Local energies for hard-core bosons on a graph of five sites and five bonds

The bonds ⟨ij⟩ are 1–2, 2–3, 2–4, 3–4, 4–5. N bosons, at most one to a site, have H = Σ [V nᵢnⱼ − t(bᵢ†bⱼ + bⱼ†bᵢ)]. Enclose the lowest eigenvalue E₀ for
  (a) N = 2; t = 2; V = −1
  (b) N = 2; t = 1; V = 2

Bounds are rounded outwards (lower ones down, upper ones up). Percentages come from the rounded numbers as printed.

(a) No off-diagonal element is positive, so by Perron–Frobenius some ground state is nonnegative and has every symmetry. Up to the site permutation (1 5)(2 4), the amplitudes (with their weights) are ψ₁ on 11000 (2), ψ₂ on 10100 (2), ψ₃ on 10010 (2), ψ₄ on 10001 (1), ψ₅ on 01100 (2), ψ₆ on 01010 (1). The weight w counts the configurations that share an amplitude. H is symmetric for the squared norm Σ wψ², and ⟨H⟩ = Σ wψ(Hψ)/Σ wψ². On the amplitudes, H acts as
  (Hψ)₁ = −ψ₁ − 2ψ₂ − 2ψ₃
  (Hψ)₂ = −2ψ₁ − 2ψ₃ − 2ψ₅
  (Hψ)₃ = −2ψ₁ − 2ψ₂ − 2ψ₄ − 2ψ₆
  (Hψ)₄ = −4ψ₃
  (Hψ)₅ = −2ψ₂ − 3ψ₅ − 2ψ₆
  (Hψ)₆ = −4ψ₃ − 4ψ₅ − ψ₆
The row sums are −5, −6, −8, −4, −7, −9, so E₀ ≥ −9 (Gershgorin).

For any positive ψ, the lowest level is a weighted average of the entry-by-entry ratios Hψ/ψ, as the overlap of ψ with that nonnegative ground state shows. So the least ratio is a lower bound (Barta), while ⟨H⟩ is an upper bound. ψ = (3, 3, 4, 3, 4, 5) gives Hψ = (−17, −22, −28, −16, −28, −37), with ratios of about −5.67, −7.33, −7, −5.33, −7, −7.4. The least gives E₀ ≥ −37/5 = −7.4, and ⟨H⟩ = (−102 − 132 − 224 − 48 − 224 − 185)/(18 + 18 + 32 + 9 + 32 + 25) = −915/134 ≤ −6.8283.

ψ = (6, 8, 10, 6, 11, 14) gives Hψ = (−42, −54, −68, −40, −77, −98), with ratios of about −7, −6.75, −6.8, −6.67, −7, −7. The least gives E₀ ≥ −7, and ⟨H⟩ = (−504 − 864 − 1360 − 240 − 1694 − 1372)/(72 + 128 + 200 + 36 + 242 + 196) = −3017/437 ≤ −6.9038.

ψ = (35, 46, 57, 33, 66, 83) gives Hψ = (−241, −316, −394, −228, −456, −575), with ratios of about −6.89, −6.87, −6.91, −6.91, −6.91, −6.93. The least gives E₀ ≥ −575/83 ≥ −6.9278, and ⟨H⟩ = (−16870 − 29072 − 44916 − 7524 − 60192 − 47725)/(2450 + 4232 + 6498 + 1089 + 8712 + 6889) ≤ −6.9065.

Hence −6.9278 ≤ E₀ ≤ −6.9065, a gap of 0.36% of the trial energy's depth below the best unsymmetrized configuration (at −1). Numerically (uncertified) E₀ ≈ −6.9066, so the lower bound has over 99% of the slack.

(b) Now
  (Hψ)₁ = 2ψ₁ − ψ₂ − ψ₃
  (Hψ)₂ = −ψ₁ − ψ₃ − ψ₅
  (Hψ)₃ = −ψ₁ − ψ₂ − ψ₄ − ψ₆
  (Hψ)₄ = −2ψ₃
  (Hψ)₅ = −ψ₂ + ψ₅ − ψ₆
  (Hψ)₆ = −2ψ₃ − 2ψ₅ + 2ψ₆
The row sums are 0, −3, −4, −2, −1, −2, so E₀ ≥ −4.

ψ = (2, 4, 5, 4, 2, 3) gives Hψ = (−5, −9, −13, −10, −5, −8), with ratios of about −2.5, −2.25, −2.6, −2.5, −2.5, −2.67. The least gives E₀ ≥ −8/3 ≥ −2.6667, and ⟨H⟩ = (−20 − 72 − 130 − 40 − 20 − 24)/(8 + 32 + 50 + 16 + 8 + 9) = −102/41 ≤ −2.4878.

ψ = (6, 11, 16, 13, 6, 10) gives Hψ = (−15, −28, −40, −32, −15, −24), with ratios of about −2.5, −2.55, −2.5, −2.46, −2.5, −2.4. The least gives E₀ ≥ −28/11 ≥ −2.5455, and ⟨H⟩ = (−180 − 616 − 1280 − 416 − 180 − 240)/(72 + 242 + 512 + 169 + 72 + 100) = −2912/1167 ≤ −2.4952.

ψ = (33, 60, 85, 68, 32, 52) gives Hψ = (−79, −150, −213, −170, −80, −130), with ratios of about −2.39, −2.5, −2.51, −2.5, −2.5, −2.5. The least gives E₀ ≥ −213/85 ≥ −2.5059, and ⟨H⟩ = (−5214 − 18000 − 36210 − 11560 − 5120 − 6760)/(2178 + 7200 + 14450 + 4624 + 2048 + 2704) ≤ −2.4956.

Hence −2.5059 ≤ E₀ ≤ −2.4956, a gap of 0.41% of the trial energy's depth below the best unsymmetrized configuration (at 0). Numerically E₀ ≈ −2.4958, so the lower bound has 98% of the slack.